Grand potential of free fermions on a two-dimensional net with coordination 4 and 6 at T = 1/2

The infinite net has sites A, B and C in each cell (r₁,r₂). The bonds are A–A(0,1), A–B, A–C(1,−1), B–B(0,1), B–C, B–C(−1,0), B–C(0,−1), C–C(0,1) and their translates, where a bare letter means cell 0. Spinless fermions hop with the one-particle matrix h, whose elements are −1 on every bond, with site energies 1 on A and −1 on B, C measured from the chemical potential. With Boltzmann's constant 1, bound W = −1/6 − T ln 2 − Ω, where Ω is the grand potential per site.

Bounds are rounded outwards (lower ones down, upper ones up), and the gaps between them come from the printed numbers.

Over h's eigenvalues ε, Ω = ⟨ε⟩/2 − T⟨ln 2cosh(ε/2T)⟩. So W is the mean of g(x) = (1/2) ln cosh(√x) over the spectrum of x = h². As a sum of T ln(1 + x/ν²) over Matsubara frequencies ν, g has derivatives of alternating sign. The largest absolute row sum of h is 7, so x ≤ 49.

Summing the squares in a row of hᵏ gives the diagonal of h²ᵏ.
At A, h²: 5×1² = 5; h⁴: 5² + 6×2² + 8×1² = 57; h⁶: 4×12² + 9² + 4×5² + 14×3² + 18×1² = 901; h⁸: 57² + 4×39² + 4×32² + 6×22² + 2×16² + 4×15² + 4×7² + 16×6² + 22×4² + 8×1² = 18877.
At B and C, h²: 7×1² = 7; h⁴: 7² + 2×4² + 2×3² + 7×2² + 10×1² = 137; h⁶: 23² + 2×22² + 2×21² + 16² + 12² + 2×10² + 2×8² + 4×7² + 2×6² + 2×5² + 2×4² + 15×3² + 11×1² = 3603.

For k = 0, 1, …, the moments mₖ = ⟨xᵏ⟩ begin 1, 19/3, 331/3, 8107/3, 234971/3, 2489573, 250538803/3, 8693626135/3. The means of (49 − x)xᵏ begin 128/3, 200, 2704, 162272/3, 4044860/3, 115428428/3.

A Gauss, Radau or Lobatto rule replaces the spectrum by a few weighted nodes with the same moments up to order K, fixing none, one or both ends of x's range as nodes. The others are the roots of a polynomial that is orthogonal under the weight which vanishes at those ends. The rule integrates a Hermite interpolant of g, whose remainder has one sign, so rules with a node at 0 give lower bounds and the others upper bounds.
K = 1: Lobatto gives (128/147) g(0) + (19/147) g(49), so W ≥ 0.407.
   Gauss gives g(19/3), so W ≤ 0.915.
K = 2: Radau gives (632/993) g(0) + (361/993) g(331/19), so W ≥ 0.632.
   Radau gives 0.96286 g(75/16) + (79/2127) g(49) ≈ 0.71492 + 0.11712, so W ≤ 0.833.
K = 3: Lobatto gives 0.5689 g(0) + 0.416936 g(338/25) + 0.01421 g(49) ≈ 0 + 0.62216 + 0.04481, so W ≥ 0.666.
   Gauss, from the roots of 79x² − 2254x + 5559, gives 0.8437 g(2.727) + 0.1563 g(25.80) ≈ 0.4195 + 0.3428, so W ≤ 0.763.
K = 4: Radau, from the roots of 5559x² − 222629x + 1506494, gives 0.4712 g(0) + 0.45104 g(8.6239) + 0.07776 g(31.42) ≈ 0 + 0.5066 + 0.1910, so W ≥ 0.697.
   Radau, from the roots of 10599x² − 248494x + 493104, gives 0.7920 g(2.189) + 0.20154 g(21.256) + 0.006446 g(49) ≈ 0.3314 + 0.3948 + 0.0203, so W ≤ 0.747.
K = 5: Lobatto, from the roots of 986208x² − 34705173x + 202490698, gives 0.4400 g(0) + 0.4553 g(7.384) + 0.10197 g(27.807) + 0.002777 g(49) ≈ 0 + 0.4618 + 0.2335 + 0.0088, so W ≥ 0.704.
   Gauss, from the roots of 106478x³ − 5273549x² + 57651954x − 71019851, gives 0.6846 g(1.408) + 0.2659 g(13.80) + 0.04952 g(34.31) ≈ 0.1994 + 0.4018 + 0.1279, so W ≤ 0.730.

Gaps are relative to the last row's midpoint, W ≈ 0.719, and some odd K are skipped.
K | W ≥ | W ≤ | gap/W
6 | 0.712 | 0.726 | 1.9%
7 | 0.7145 | 0.7220 | 1.0%
8 | 0.7168 | 0.7210 | 0.58%
10 | 0.7180 | 0.7194 | 0.19%
12 | 0.71846 | 0.71887 | 0.057%
14 | 0.71858 | 0.71872 | 0.019%
16 | 0.718622 | 0.718668 | 0.0064%
18 | 0.718635 | 0.718652 | 0.0024%
20 | 0.7186404 | 0.7186457 | 0.00074%
These rules and 20 exact moments took 0.3 s. The high-temperature series begins 19/12 − 331/72 + 8107/270 − 3994507/15120 ≈ −237.2, with growing terms. At K = 8, knowing only x ≤ 98 gives W ≤ 0.7215, and having no ceiling W ≤ 0.7220, which multiply the gap by 1.1 and 1.2.

Now reverse the hopping's sign on the B–C(−1,0) and C–C(0,1) bonds.
At A, h²: 5×1² = 5; h⁴: 5² + 4×2² + 8×1² = 49; h⁶: 12² + 2×10² + 9² + 8² + 4×3² + 32×1² = 557.
At B, h²: 7×1² = 7; h⁴: 7² + 2×3² + 5×2² + 10×1² = 97; h⁶: 19² + 2×15² + 4×12² + 2×4² + 6×3² + 4×2² + 26×1² = 1515.
At C, h²: 7×1² = 7; h⁴: 7² + 3×2² + 12×1² = 73; h⁶: 15² + 3×12² + 8² + 2×7² + 6×2² + 32×1² = 875.
The moments become 1, 19/3, 73, 2947/3, 43963/3, 710479/3, …, first differing at m₂. With the same K for both models, it takes K = 4 to prove that this lowers Ω, by W ≥ 0.771 against the old bound, W ≤ 0.747.